Choosing moments to bound the energy of aniline in the Pariser–Parr–Pople model

The molecule is C₆H₇N, with the SMILES Nc1ccccc1. Its seven heavy atoms, numbered in that order, have one π orbital each, and the seven bonds are 1–2–…–7 and 2–7. The Hamiltonian is H = −t Σ hᵢⱼ + Σ εᵢnᵢ + U Σ nᵢ↑nᵢ↓ + Σ Vᵢⱼ(nᵢ − zᵢ)(nⱼ − zⱼ), where hᵢⱼ = Σσ (c†ᵢσ cⱼσ + h.c.) hops along a bond. Here t = 2.4 eV and U = 11.26 eV. The site energy εᵢ is −10 eV on nitrogen 1, and 0 elsewhere. The core charge zᵢ is 2 on atom 1, and 1 elsewhere. The geometry is idealized as flat, with bonds of 1.4 Å, regular rings and radial bonds from the rings. The last sum has each pair of atoms once. At r Å apart, Vᵢⱼ is Ohno's form U/√(1 + (Ur/14.4)²) rounded to 0.01 eV, which at the shortest distances gives 7.59 eV at 1.40 Å, 5.25 eV at 2.425 Å and 4.68 eV at 2.80 Å.

E₀ is the lowest energy of this finite lattice model with eight π electrons. Which of 12 families of constraints raise a lower bound on it most cheaply?

Bounds are rounded outwards (lower ones down, upper ones up), and in the table of candidates, shares between 1.5% and 2% are rounded down. Unless stated otherwise, gaps and percentages come from the printed numbers.

The Hückel levels are −10.609, −4.654, −2.400, −2.161, 2.400, 2.554 and 4.870 eV, so eight free electrons close a shell below a gap of 4.561 eV, at a total of −39.65 eV. With the interaction, the best determinant found gives E₀ ≤ −23.049 eV, and a Lanczos vector of spin 0 over 1225 determinants gives E₀ ≤ −23.847 eV. Their difference, 0.798 eV, serves as the correlation energy.

A ground state makes the matrix ⟨A†B⟩ positive semidefinite for A, B in any list of operators, and has ⟨A†(Σnᵢ − 8)⟩ = 0, so the least ⟨H⟩ under these conditions is a lower bound. The first list has 1, cᵢσ, nᵢ, nᵢ↑nᵢ↓, cᵢ↑cᵢ↓, the spins Sᵢ and their adjoints. Averaging over spin rotations and the symmetry (3↔7, 4↔6) leaves 99 unknown moments, and the bound is −28.875 eV. No state has the optimal moments found. They make atom 3 empty, single and double with probabilities p₀ = 0.000, p₁ = 0.992 and p₂ = 0.008, for which Cauchy–Schwarz limits √(⟨h₂₃⟩² + ⟨h₃₄⟩²) to √(8p₁)(√p₀ + √p₂) = 0.25, yet they have √(1.242² + 1.352²) = 1.84.

At atom 2 the equations of motion are
  [c₂↑, H] = −2.4c₁↑ − 2.4c₃↑ − 2.4c₇↑ + 11.26n₂↓c₂↑ + φc₂↑,
  [n₂↓c₂↑, H] = 11.26n₂↓c₂↑ + φn₂↓c₂↑ − 2.4(n₂↓c₁↑ − S⁻₂c₁↓ + c†₁↓c₂↑c₂↓) − 2.4(n₂↓c₃↑ − S⁻₂c₃↓ + c†₃↓c₂↑c₂↓) − 2.4(n₂↓c₇↑ − S⁻₂c₇↓ + c†₇↓c₂↑c₂↓),
where φ = 7.59(n₁ − 2) + 7.59(n₃ − 1) + 7.59(n₇ − 1) + 5.25(n₄ − 1) + … is the potential of the other atoms.
They suggest some of these 12 candidates, each taken together with adjoints, spin-rotated images and i ↔ j:
- Hubbard operators: nᵢ↓cᵢ↑ on the 7 atoms
- bond hops: c†ᵢσ cⱼσ′ on the 7 bonds
- bond pairs: cᵢσ cⱼσ′ on the 7 bonds
- spin-dressed electrons: Sᶻᵢcⱼ↑ + S⁻ᵢcⱼ↓ on the 7 bonds
- charge-dressed electrons: nᵢcⱼ↑ on the 7 bonds
- pair-dressed holes: c†ⱼ↓cᵢ↑cᵢ↓ on the 7 bonds
- spin twists: Sᵢ×Sⱼ on the 7 bonds
- assisted hops: Σσ (nᵢ,−σ − ½)c†ᵢσ cⱼσ on the 7 bonds
- distant charge dressings: nᵢcₖ↑ on the 8 pairs i, k two bonds apart
- distant pair dressings: c†ₖ↓cᵢ↑cᵢ↓ on the 8 pairs i, k two bonds apart
- three-site operators: the spin-½ parts of c†cc, one factor per atom, on the 8 connected triples
- three-site density matrices: ρ ⪰ 0 on the 8 connected triples

Each round tries every candidate left. The table gives the share of the remaining gap that it closes, and in brackets the moments that it adds. Of those that close at least 2% and a third of the round's largest share, the best per added moment is kept. A row ends when its family is kept. We stop after six rounds. Figures for sets whose bounds aren't printed use unrounded values.

candidate | round 1 | round 2 | round 3 | round 4 | round 5 | round 6
Hubbard operators | 49% (37)
bond hops | 84% (105) | 71% (97)
bond pairs | 23% (50) | <0.1% (42) | 2% (32) | 5% (32) | 1.6% (32) | 0% (32)
spin-dressed electrons | 0% (90) | 1.8% (114) | 12% (101) | 29% (156) | 47% (217)
charge-dressed electrons | 35% (90) | 69% (114) | 35% (101)
pair-dressed holes | 23% (83) | 1% (111) | 12% (101) | 21% (164) | 24% (225) | 39% (277)
spin twists | 0% (12) | 0% (12) | 1% (33) | 1% (33) | 0.4% (33) | 0.1% (25)
assisted hops | 22% (187) | 1% (170) | 14% (225) | 25% (196) | 30% (180) | 10% (172)
distant charge dressings | 1.5% (105) | 33% (123) | 5% (107) | 30% (154)
distant pair dressings | 2% (99) | 1.6% (131) | 1% (131) | 1.8% (213) | 7% (262) | 30% (304)
three-site operators | 0% (466) | 1% (575) | 52% (508) | 56% (719) | 69% (878) | 73% (960)
three-site density matrices | 58% (313) | 42% (288) | 29% (249) | 21% (215) | 23% (215) | 15% (178)

round | added | moments | largest block | seconds for the kept set | E₀ ≥ | gap/correlation energy
1 | Hubbard operators | 136 | 10 | 0.06 | −26.409 | 321%
2 | bond hops | 233 | 18 | 0.2 | −24.581 | 92%
3 | charge-dressed electrons | 334 | 18 | 0.3 | −24.322 | 60%
4 | distant charge dressings | 488 | 26 | 0.4 | −24.181 | 42%
5 | spin-dressed electrons | 705 | 34 | 1.2 | −24.025 | 22%
6 | pair-dressed holes | 982 | 42 | 2.0 | −23.956 | 14%

The distant charge dressings work together with the Hubbard operators: they raise the bound by 0.076 eV in round 1, but by 0.851 eV in round 2. Once the bond hops are in, the gain from charge-dressed electrons falls from 1.761 eV to 0.259 eV. Leaving one family out of the final set multiplies its gap by 2.6 (Hubbard operators), 1.00 (bond hops), 3.1 (charge-dressed electrons), 2.4 (distant charge dressings), 2.4 (spin-dressed electrons) and 1.63 (pair-dressed holes).

Here are some uncertified moments of the optima found, beside the symmetry-averaged trial state's. Some spin correlations are left out.

moment | round 1 | round 2 | round 6 | trial state
⟨n₁⟩ | 1.817 | 1.802 | 1.809 | 1.818
⟨n₂⟩ | 1.003 | 0.993 | 1.004 | 1.000
⟨n₃⟩ | 1.076 | 1.091 | 1.084 | 1.084
⟨n₄⟩ | 0.994 | 0.994 | 0.984 | 0.982
⟨n₅⟩ | 1.040 | 1.035 | 1.051 | 1.050
⟨n₁↑n₁↓⟩ | 0.819 | 0.804 | 0.811 | 0.821
⟨n₂↑n₂↓⟩ | 0.222 | 0.203 | 0.218 | 0.218
⟨n₃↑n₃↓⟩ | 0.244 | 0.233 | 0.238 | 0.245
⟨n₄↑n₄↓⟩ | 0.207 | 0.181 | 0.189 | 0.193
⟨n₅↑n₅↓⟩ | 0.228 | 0.200 | 0.222 | 0.227
⟨h₁₂⟩ | 0.833 | 0.873 | 0.850 | 0.838
⟨h₂₃⟩ | 1.200 | 1.177 | 1.159 | 1.165
⟨h₃₄⟩ | 1.337 | 1.303 | 1.294 | 1.306
⟨h₄₅⟩ | 1.302 | 1.267 | 1.261 | 1.269
⟨S₁·S₂⟩ | – | – | −0.059 | −0.060
⟨S₂·S₃⟩ | – | – | −0.191 | −0.181
⟨S₃·S₄⟩ | – | – | −0.240 | −0.231
⟨S₄·S₅⟩ | – | – | −0.230 | −0.219

The mean occupations per one-electron orbital, each rounded on its own, are:

level | round 1 | round 2 | round 6 | trial state
−10.609 | 1.943 | 1.936 | 1.939 | 1.945
−4.654 | 1.995 | 1.983 | 1.979 | 1.981
−2.400 | 1.986 | 1.947 | 1.933 | 1.943
−2.161 | 1.965 | 1.944 | 1.923 | 1.938
2.400 | 0.031 | 0.061 | 0.076 | 0.060
2.554 | 0.063 | 0.101 | 0.120 | 0.104
4.870 | 0.016 | 0.029 | 0.029 | 0.030

With the multipliers checked in interval arithmetic, the families kept give −23.956 ≤ E₀ ≤ −23.847 eV.